An infinite flat honeycomb sheet of BaSe, with a cell of 9.7 bohr and model ions

The sheet has two axes of 9.7 bohr at 120°, and each cell holds Ba at (1/3, 2/3, 0) and Se at (2/3, 1/3, 0), given as two fractions of those axes and a height z in bohr. The atoms are clamped model ions, with Z = 2, r_c = 2.25 for Ba, and Z = 6, r_c = 0.85 for Se. They repel as point charges, and attract an electron by −Z[erf(2r/r_c + 2) + erf(2r/r_c − 2)]/2r. Electrons, N = 8 per cell, move in all of three-dimensional space with kinetic energy p²/2 and repulsion 1/r (atomic units). Bound the ground-state energy per cell, e, in the limit of large periodic supercells.

Bounds are rounded outwards (lower ones down, upper ones up). Gaps and percentages come from the printed numbers.

From below. Replace the repulsion by erf(r/s)/r with s = 2.2, which is smaller and has a positive Fourier transform. Its energy then lies above its tangent at any reference charge (Onsager). Neutralize each ion by Gaussian clouds ∝ exp(−r²/w²), with the charges Ba 2 (w = 3.5); Se 6 (w = 1.3). The electrons become independent, and a cloud of charge q adds q erf(r/√(w² + s²))/r to its ion's potential, which makes it short-ranged:

r | 0.7 | 1 | 3 | 4 | 6
Ba | 0.47 | 0.42 | −0.088 | −0.079 | −0.013
Se | −0.063 | −1.6 | −0.19 | −0.040 | −0.00090

The constants per cell are −N/(s√π) = −2.052 for the electrons' self-energy, −7.501 for the clouds', and 0.450 from the leftover repulsions Σqq′ erfc(d/√(w² + w′² + s²))/d between sites at distance d. They come from these pairs, at unrounded d:

pair | d | number per cell | energy
Ba–Se | 5.600 | 3 | 0.435
Ba–Ba | 9.700 | 3 | 0.014
others | – | – | 0.0009

Neumann walls can only lower the levels, so cut space at a centred slab of thickness 10. Outside it the potential exceeds −0.044, so nothing there lies below the Fermi level, −0.290. Each screened ion's potential is negative from the walls on, so adding its mirror images lowers the potential inside and makes it periodic. Those bands are certified with 2508 cosine and plane waves, where a Schur complement for the others costs 0.0039, and on 100 k-points, where concavity in k costs 0.0075. With both allowances they sum to at least −3.353, and the occupied ones, with all but the farthest waves' part of that complement, are:

band | parity | near k = 0 | sampled range | electrons | energy
1 | even in z | −0.769 | about −0.769 | 2 | −1.537
2 | even in z | −0.302 | −0.311 to −0.302 | 2 | −0.616
3 | even in z | −0.302 | −0.307 to −0.302 | 2 | −0.609
4 | odd in z | −0.292 | −0.292 to −0.290 | 2 | −0.582
The energies total −3.344. Concavity, the farthest waves and rounding take off another 0.009.

From above. Take Bloch orbitals that vanish on the walls (2309 waves, periodic parts frozen around each of 25 k-points). Confining the electric field to the slab can only raise its energy (Thomson), which bounds the electrostatics by an Ewald sum over mirror images, whose cores only repel. The freezing damps exchange at separation r by no more than a factor 1 − (r/23)², and what lies beyond is negative and dropped.

trial state | kinetic | ions and Hartree ≤ | exchange ≤ | e ≤ | time
unpolarized | 3.461 | −11.005 | −2.242 | −9.78 | 8 s

The lower bound depends on the clouds as follows, each with its own s. The sums list the three constants in the order above, and gaps are relative to the trial state's exchange energy.

clouds | s | constants + bands | e ≥ | gap to −9.78, over 2.242 | time
points (w = 0) | 2.4 | −1.881 − 9.403 + 0.006 − 2.021 | −13.30 | 157% | 7 s
Ba 2 (w = 3.5); Se 6 (w = 1.3) | 2.2 | −2.052 − 7.501 + 0.450 − 3.353 | −12.46 | 120% | 6 s

At fixed clouds, s trades two losses, measured here in the best trial state: the dropped repulsion erfc(r/s)/r, mirror images included, and the energy of the density's fluctuations about its mean.

s | dropped repulsion | fluctuations | constants + bands | e ≥
0.99 | 0.367 | 2.60 | −4.559 − 10.174 + 0.267 − 0.296 | −14.77
1.5 | 0.825 | 1.29 | −3.009 − 8.996 + 0.325 − 0.818 | −12.50
2.2 | 1.64 | 0.624 | −2.052 − 7.501 + 0.450 − 3.353 | −12.46
2.8 | 2.38 | 0.379 | −1.612 − 6.460 + 0.599 − 5.858 | −13.34
3.3 | 3.00 | 0.266 | −1.368 − 5.756 + 0.754 − 7.738 | −14.11

The walls can also be moved in. The spreads are the electrons' uncertified rms z.

slab | potential outside ≥ | e ≥ (Neumann) | spread | e ≤ (Dirichlet) | spread
6 | – | no certificate | – | −9.28 | 1.13
8 | −0.13 | −12.51 | 1.27 | −9.69 | 1.32
10 | −0.044 | −12.46 | 1.24 | −9.78 | 1.43

So −12.46 ≤ e ≤ −9.78, a gap of 0.335 per electron. Per cell it is 120% of the trial exchange energy and 27% of the upper bound's size. At s = 2.2 the two losses make up 61.2% and 23.3% of the gap, and the band sum's allowances 0.4%, which leaves 15.1% for the rest.